Testing the largest local energy for a quadratic-plus-quartic potential in two dimensions

(a) A particle in two dimensions has H = −∇² + V with V = r⁴/4 + 4r² (ħ²/2m = 1). E₀ is its lowest energy. The ground state has no node, so work among radial states. Here ∇²ψ = ψ″ + ψ′/r, with weight r. Let φ > 0 have −φ′/φ = W, where W = r − 4r². Prove or refute the claim E₀ ≤ sup Hφ/φ.
(b) A particle in two dimensions has H = −∇² + V with V = r⁴/4 + 4r² (ħ²/2m = 1). E₀ is its lowest energy with angular momentum ℓ = 2. Writing ψ = r²e^(2iθ)f(r) makes f a radial function in 6 dimensions, with ∇²f = f″ + 5f′/r and weight r⁵. Let φ > 0 stand for f and have −φ′/φ = W, where W = 2r − 3r²/2. Prove or refute the claim E₀ ≤ sup Hφ/φ.

Bounds are rounded outwards (lower ones down, upper ones up). Gaps and percentages come from the rounded numbers as printed.

(a) The local energy is U = Hφ/φ = V + div W − W², where div W = W′ + W/r. Here
  div W = 2 − 12r and W² = 16r⁴ − 8r³ + r²
  U = −63r⁴/4 + 8r³ + 3r² − 12r + 2
  2 − U = 63r⁴/4 − 8r³ − 3r² + 12r = r(r − 1)²(63r/4 + 12) + 23r³/2 + 21r²/4 ≥ 0
so sup U ≤ 2. That would bound E₀ if φ were a trial state, but it is not normalizable.

The other half of Barta's inequality, E₀ ≥ inf U, holds for any other W too, and needs no decay. With W = ar, U = r⁴/4 + (4 − a²)r² + 2a, and inf U is largest near a = 2.06. For W = 41r/20,
  div W = 41/10 and W² = 1681r²/400
  U = r⁴/4 − 81r²/400 + 41/10
  U − 323/80 = r⁴/4 − 81r²/400 + 1/16 = (1/4)(r² − 1/2)² + 19r²/400 ≥ 0
so E₀ ≥ 323/80 > 4.037. That exceeds 2, so the claim is false.

Upper bound. The state ψ = e^(−ar²/2) has ⟨rⁿ⁺²⟩/⟨rⁿ⟩ = (n + 2)/(2a), and kinetic energy a. So ⟨H⟩ = a + 1/(2a²) + 4/a, which has a minimum near a = 2.11, and a = 2 gives E₀ ≤ 2 + 1/8 + 2 = 33/8 = 4.125.

So 4.037 ≤ E₀ ≤ 4.125, a gap of 2.1% of the zero-point energy. Numerically (uncertified) E₀ ≈ 4.1173. On the same scale the lower bound misses it by 2.0%, and the upper by 0.19%.

(b) The local energy is U = Hφ/φ = V + div W − W², where div W = W′ + 5W/r. Here
  div W = 12 − 21r/2 and W² = 9r⁴/4 − 6r³ + 4r²
  U = −2r⁴ + 6r³ − 21r/2 + 12
  12 − U = 2r⁴ − 6r³ + 21r/2 = r(r − 2)²(2r + 2) + 5r/2 ≥ 0
so sup U ≤ 12. That would bound E₀ if φ were a trial state, but it is not normalizable.

With W = ar, U = r⁴/4 + (4 − a²)r² + 6a, and inf U is largest near a = 2.17. For W = 11r/5,
  div W = 66/5 and W² = 121r²/25
  U = r⁴/4 − 21r²/25 + 66/5
  U − 312/25 = r⁴/4 − 21r²/25 + 18/25 = (1/4)(r² − 42/25)² + 9/625 ≥ 0
so E₀ ≥ 312/25 = 12.48. That exceeds 12, so the claim is false.

Upper bound. The state f = e^(−ar²/2) has ⟨rⁿ⁺²⟩/⟨rⁿ⟩ = (n + 6)/(2a), and kinetic energy 3a. So ⟨H⟩ = 3a + 3/a² + 12/a, which has a minimum near a = 2.21, and a = 2 gives E₀ ≤ 6 + 3/4 + 6 = 51/4 = 12.75.

So 12.480 ≤ E₀ ≤ 12.750, a gap of 2.1% of the height above the bottom of the well. Numerically (uncertified) E₀ ≈ 12.6708. On the same scale the lower bound misses it by 1.5%, and the upper by 0.63%.